Bounding H² instead of H: the Majorana–Hubbard model on a tree of six sites

The γᵢ are Hermitian, with γᵢγⱼ + γⱼγᵢ = 2δᵢⱼ, and act on 8 states, of both fermion parities. A string is a Hermitian product such as iγ₁γ₂, and squares to 1. Enclose the lowest eigenvalue E₀ of
  (a) H = 3iγ₁γ₂ + 3iγ₂γ₃ + 3iγ₃γ₄ + 3iγ₃γ₅ + 3iγ₃γ₆ + 2γ₁γ₂γ₃γ₅ + 2γ₁γ₂γ₃γ₆
  (b) H = −2iγ₁γ₂ + iγ₂γ₃ + iγ₃γ₄ + iγ₃γ₅ + iγ₃γ₆ + 2γ₁γ₂γ₃γ₄ + 2γ₁γ₂γ₃γ₅ + 2γ₁γ₂γ₃γ₆

Bounds are rounded outwards (lower ones down, upper ones up). Percentages come from the rounded numbers as printed.

(a) A sum Σ aP of mutually anticommuting strings squares to Σ a², so it is at least −√(Σ a²). Splitting the terms into such groups,
  3iγ₂γ₃ + 3iγ₃γ₄ + 3iγ₃γ₅ + 3iγ₃γ₆ ≥ −√(9 + 9 + 9 + 9) = −6
  2γ₁γ₂γ₃γ₅ + 2γ₁γ₂γ₃γ₆ ≥ −√(4 + 4) = −2√2
  3iγ₁γ₂ ≥ −3
and E₀ ≥ −9 − 2√2 ≥ −11.8285.

In H², only commuting pairs leave cross terms:
  2(3iγ₁γ₂)(3iγ₃γ₄) = −18γ₁γ₂γ₃γ₄
  2(3iγ₁γ₂)(3iγ₃γ₅) = −18γ₁γ₂γ₃γ₅
  2(3iγ₁γ₂)(3iγ₃γ₆) = −18γ₁γ₂γ₃γ₆
  2(3iγ₁γ₂)(2γ₁γ₂γ₃γ₅) = −12iγ₃γ₅
  2(3iγ₁γ₂)(2γ₁γ₂γ₃γ₆) = −12iγ₃γ₆
  2(3iγ₂γ₃)(2γ₁γ₂γ₃γ₅) = −12iγ₁γ₅
  2(3iγ₂γ₃)(2γ₁γ₂γ₃γ₆) = −12iγ₁γ₆
  2(3iγ₃γ₅)(2γ₁γ₂γ₃γ₅) = −12iγ₁γ₂
  2(3iγ₃γ₆)(2γ₁γ₂γ₃γ₆) = −12iγ₁γ₂
So H² = 53 − 18γ₁γ₂γ₃γ₄ − 18γ₁γ₂γ₃γ₅ − 18γ₁γ₂γ₃γ₆ − 12iγ₃γ₅ − 12iγ₃γ₆ − 12iγ₁γ₅ − 12iγ₁γ₆ − 24iγ₁γ₂.

Grouping again,
  −24iγ₁γ₂ − 12iγ₁γ₅ − 12iγ₁γ₆ ≤ √(576 + 144 + 144) = 12√6
  −18γ₁γ₂γ₃γ₄ − 18γ₁γ₂γ₃γ₅ − 18γ₁γ₂γ₃γ₆ ≤ √(324 + 324 + 324) = 18√3
  −12iγ₃γ₅ − 12iγ₃γ₆ ≤ √(144 + 144) = 12√2
Thus H² ≤ 53 + 12√2 + 18√3 + 12√6 and E₀ ≥ −11.4255.

For an upper bound, start from the uniform mixture with iγ₁γ₂ = iγ₃γ₆ = −1. With c = cos θ and s = sin θ, U = exp(iθG/2) has U†PU = cP + i·sPG if P anticommutes with G. Apply U in turn for
  G = iγ₅γ₆, c₁ = 21/29, s₁ = −20/29
  G = iγ₁γ₃, c₂ = 12/13, s₂ = −5/13
  G = iγ₄γ₆, c₃ = 15/17, s₃ = −8/17
Only products of the fixed strings have nonzero means in the starting state, so ⟨iγ₁γ₂⟩ = −c₂ = −12/13, ⟨iγ₂γ₃⟩ = s₂ = −5/13, ⟨iγ₃γ₄⟩ = c₁c₂s₃ = −2016/6409, ⟨iγ₃γ₅⟩ = s₁c₂ = −240/377, ⟨iγ₃γ₆⟩ = −c₁c₂c₃ = −3780/6409, ⟨γ₁γ₂γ₃γ₅⟩ = s₁ = −20/29, ⟨γ₁γ₂γ₃γ₆⟩ = −c₁c₃ = −315/493. This gives ⟨H⟩ = 3·(−12/13) + 3·(−5/13) + 3·(−2016/6409) + 3·(−240/377) + 3·(−3780/6409) + 2·(−20/29) + 2·(−315/493) ≤ −11.2031.

Hence −11.4255 ≤ E₀ ≤ −11.2031, a gap of 2.0% of the trial energy's depth below the spectrum's mean (at 0). Numerically (uncertified) E₀ ≈ −11.2342, so the lower bound has 86% of the slack.

(b) Grouping the terms,
  −2iγ₁γ₂ + iγ₂γ₃ ≥ −√(4 + 1) = −√5
  iγ₃γ₄ + iγ₃γ₅ + iγ₃γ₆ ≥ −√(1 + 1 + 1) = −√3
  2γ₁γ₂γ₃γ₄ + 2γ₁γ₂γ₃γ₅ + 2γ₁γ₂γ₃γ₆ ≥ −√(4 + 4 + 4) = −2√3
and E₀ ≥ −3√3 − √5 ≥ −7.4323.

The cross terms are
  2(−2iγ₁γ₂)(iγ₃γ₄) = 4γ₁γ₂γ₃γ₄
  2(−2iγ₁γ₂)(iγ₃γ₅) = 4γ₁γ₂γ₃γ₅
  2(−2iγ₁γ₂)(iγ₃γ₆) = 4γ₁γ₂γ₃γ₆
  2(−2iγ₁γ₂)(2γ₁γ₂γ₃γ₄) = 8iγ₃γ₄
  2(−2iγ₁γ₂)(2γ₁γ₂γ₃γ₅) = 8iγ₃γ₅
  2(−2iγ₁γ₂)(2γ₁γ₂γ₃γ₆) = 8iγ₃γ₆
  2(iγ₂γ₃)(2γ₁γ₂γ₃γ₄) = −4iγ₁γ₄
  2(iγ₂γ₃)(2γ₁γ₂γ₃γ₅) = −4iγ₁γ₅
  2(iγ₂γ₃)(2γ₁γ₂γ₃γ₆) = −4iγ₁γ₆
  2(iγ₃γ₄)(2γ₁γ₂γ₃γ₄) = −4iγ₁γ₂
  2(iγ₃γ₅)(2γ₁γ₂γ₃γ₅) = −4iγ₁γ₂
  2(iγ₃γ₆)(2γ₁γ₂γ₃γ₆) = −4iγ₁γ₂
So H² = 20 + 4γ₁γ₂γ₃γ₄ + 4γ₁γ₂γ₃γ₅ + 4γ₁γ₂γ₃γ₆ + 8iγ₃γ₄ + 8iγ₃γ₅ + 8iγ₃γ₆ − 4iγ₁γ₄ − 4iγ₁γ₅ − 4iγ₁γ₆ − 12iγ₁γ₂. Shifting H cancels iγ₃γ₄, iγ₃γ₅ and iγ₃γ₆: (H − 4)² = 36 − 12γ₁γ₂γ₃γ₄ − 12γ₁γ₂γ₃γ₅ − 12γ₁γ₂γ₃γ₆ + 4iγ₁γ₂ − 4iγ₁γ₄ − 4iγ₁γ₅ − 4iγ₁γ₆ − 8iγ₂γ₃.

Grouping again,
  4iγ₁γ₂ − 8iγ₂γ₃ ≤ √(16 + 64) = 4√5
  −4iγ₁γ₄ − 4iγ₁γ₅ − 4iγ₁γ₆ ≤ √(16 + 16 + 16) = 4√3
  −12γ₁γ₂γ₃γ₄ − 12γ₁γ₂γ₃γ₅ − 12γ₁γ₂γ₃γ₆ ≤ √(144 + 144 + 144) = 12√3
Thus (H − 4)² ≤ 36 + 16√3 + 4√5 and E₀ ≥ −4.524.

For an upper bound, start from the uniform mixture with iγ₁γ₂ = iγ₃γ₄ = 1. Apply U in turn for
  G = iγ₄γ₅, c₁ = 21/29, s₁ = 20/29
  G = iγ₁γ₃, c₂ = 3/5, s₂ = 4/5
  G = iγ₄γ₆, c₃ = 21/29, s₃ = 20/29
Then ⟨iγ₁γ₂⟩ = c₂ = 3/5, ⟨iγ₂γ₃⟩ = −s₂ = −4/5, ⟨iγ₃γ₄⟩ = c₁c₂c₃ = 1323/4205, ⟨iγ₃γ₅⟩ = s₁c₂ = 12/29, ⟨iγ₃γ₆⟩ = c₁c₂s₃ = 252/841, ⟨γ₁γ₂γ₃γ₄⟩ = −c₁c₃ = −441/841, ⟨γ₁γ₂γ₃γ₅⟩ = −s₁ = −20/29, ⟨γ₁γ₂γ₃γ₆⟩ = −c₁s₃ = −420/841. This gives ⟨H⟩ = −2·(3/5) − 4/5 + 1323/4205 + 12/29 + 252/841 + 2·(−441/841) + 2·(−20/29) + 2·(−420/841) ≤ −4.3988.

Hence −4.524 ≤ E₀ ≤ −4.3988, a gap of 2.8% of the trial energy's depth below the spectrum's mean (at 0). Numerically E₀ ≈ −4.4994, so the upper bound has 80% of the slack.